Exactly solvable pieces for the mixed-spin (1, 3/2) Heisenberg model on a modulated hyperoctagon lattice, J = (1, 3/4)

Spins 1 (A sites) and 3/2 (B sites) sit on an infinite hyperoctagon lattice with a periodic pattern of couplings. Its 3D cell has four sites (A, B1 to B3), and B2(0,0,1) is B2 shifted by (0,0,1) cells. Each cell's six bonds form two symmetry classes:
class 1, J₁ = 1: A–B1, A–B2, A–B3 (making three-arm stars)
class 2, J₂ = 3/4: B1–B2(0,0,1), B1–B3(0,−1,0), B2–B3(−1,−1,−1) (making chains)
H = Σ J Sᵢ·Sⱼ counts each bond once, with ħ = 1. Bound the ground-state energy per site, e.

Decimal bounds are rounded outwards (lower ones down, upper ones up). Gaps and percentages come from the printed numbers.

Let cₖ be the mean of ⟨S·S⟩ over class k. The classes have 3/4 and 3/4 bonds per site, so e = (3/4)c₁ + (9/16)c₂. An operator inequality on a small piece, averaged over its symmetry copies, constrains c₁ and c₂ in any state. Minimizing e under such constraints gives a lower bound. A piece's sites are numbered as listed, and a sum of spins shares its letter with its quantum number.

Single bonds allow −5/2 ≤ c₁ ≤ 3/2 for spins 1 and 3/2 and −15/4 ≤ c₂ ≤ 9/4 for spins 3/2 and 3/2, so e ≥ −255/64, with the optimum c = (−5/2, −15/4).

Stars.
(a) On the three-arm star {A, B1, B2, B3}, K = S₂+S₃+S₄ and T = S₁+K give S₁·K = (1/2)T(T+1) − (1/2)K(K+1) − 1, with minimum −11/2 at (K, T) = (9/2, 7/2) (next −9/2 at (7/2, 5/2), then −7/2 at (5/2, 3/2)). Its three bonds of class 1 give 3c₁ ≥ −11/2, which the last optimum's −15/2 violates.
(b) On the three-arm star {B1, A, B2(0,0,1), B3(0,−1,0)}, K = S₂+S₃+S₄ and T = S₁+K give S₁·K = (1/2)T(T+1) − (1/2)K(K+1) − 15/8, with minimum −15/2 at (K, T) = (4, 5/2) (next −6 at (3, 3/2), then −9/2 at (2, 1/2)). Its bonds 1–2 (class 1) and 1–3, 1–4 (class 2) give c₁ + 2c₂ ≥ −15/2, which the last optimum's −10 violates.
By (a) and (b), e = (5/32)(3c₁) + (9/32)(c₁ + 2c₂) ≥ −55/64 − 135/64 = −95/32, now at c = (−11/6, −17/6).

Trial states give upper bounds.
Put B1, B2 and B3 down and A up, reversing with each step along the first, second or third axis. Then 3 of 3 and 3 of 3 bonds are antiparallel, so c = (−3/2, −9/4) and e ≤ −153/64 < −2.3906.
On each antiparallel bond, with i up and j down, now apply exp(−2iθ SˣᵢSʸⱼ), and write s = sin θ, u = cos θ. These gates commute, and a partner of spin S shortens a site's mean spin by u^(2S). Summing 2S over a site's partners gives m = 9 (A) and 8 (B1, B2, B3). With g = uᵐ⁻¹, a gated bond's ⟨S·S⟩ is multiplied by gᵢgⱼ + s(gᵢ + gⱼ):
  c₁ = −(3/2)u¹⁵ − (3/2)su⁷ − (3/2)su⁸
  c₂ = −(9/4)u¹⁴ − (9/2)su⁷
At s = 0.13, c ≈ (−1.68586, −2.54807) and e ≤ −2.6976.

Each row keeps the pieces above it, except in the last column. Gaps run from the exact fractions above to the −2.6976 of the gated state, relative to its magnitude.
pieces added | inequalities kept for these pieces (the strongest for each left side) | e ≥ | gap | e ≥ from these and single bonds
single bonds | 4 | −3.9844 | 48% | −3.9844
stars | 4 | −2.9688 | 10% | −2.9688
Of the inequalities kept in all rows together, two aren't printed above, as no bound in the table needs them.

So −2.9688 ≤ e ≤ −2.6976. The gated state leaves slack 0.4424 in (a) and 0.7180 in (b). Multiplied by 5/32 and 9/32, that is 25.5% and 74.5% of the gap of 0.2712. With e ≤ −2.6976, the inequalities above force −1.834 ≤ c₁ ≤ −1.254; −3.123 ≤ c₂ ≤ −2.351. Separable pairs have c₂ ≥ −9/4, so there are entangled bonds in class 2.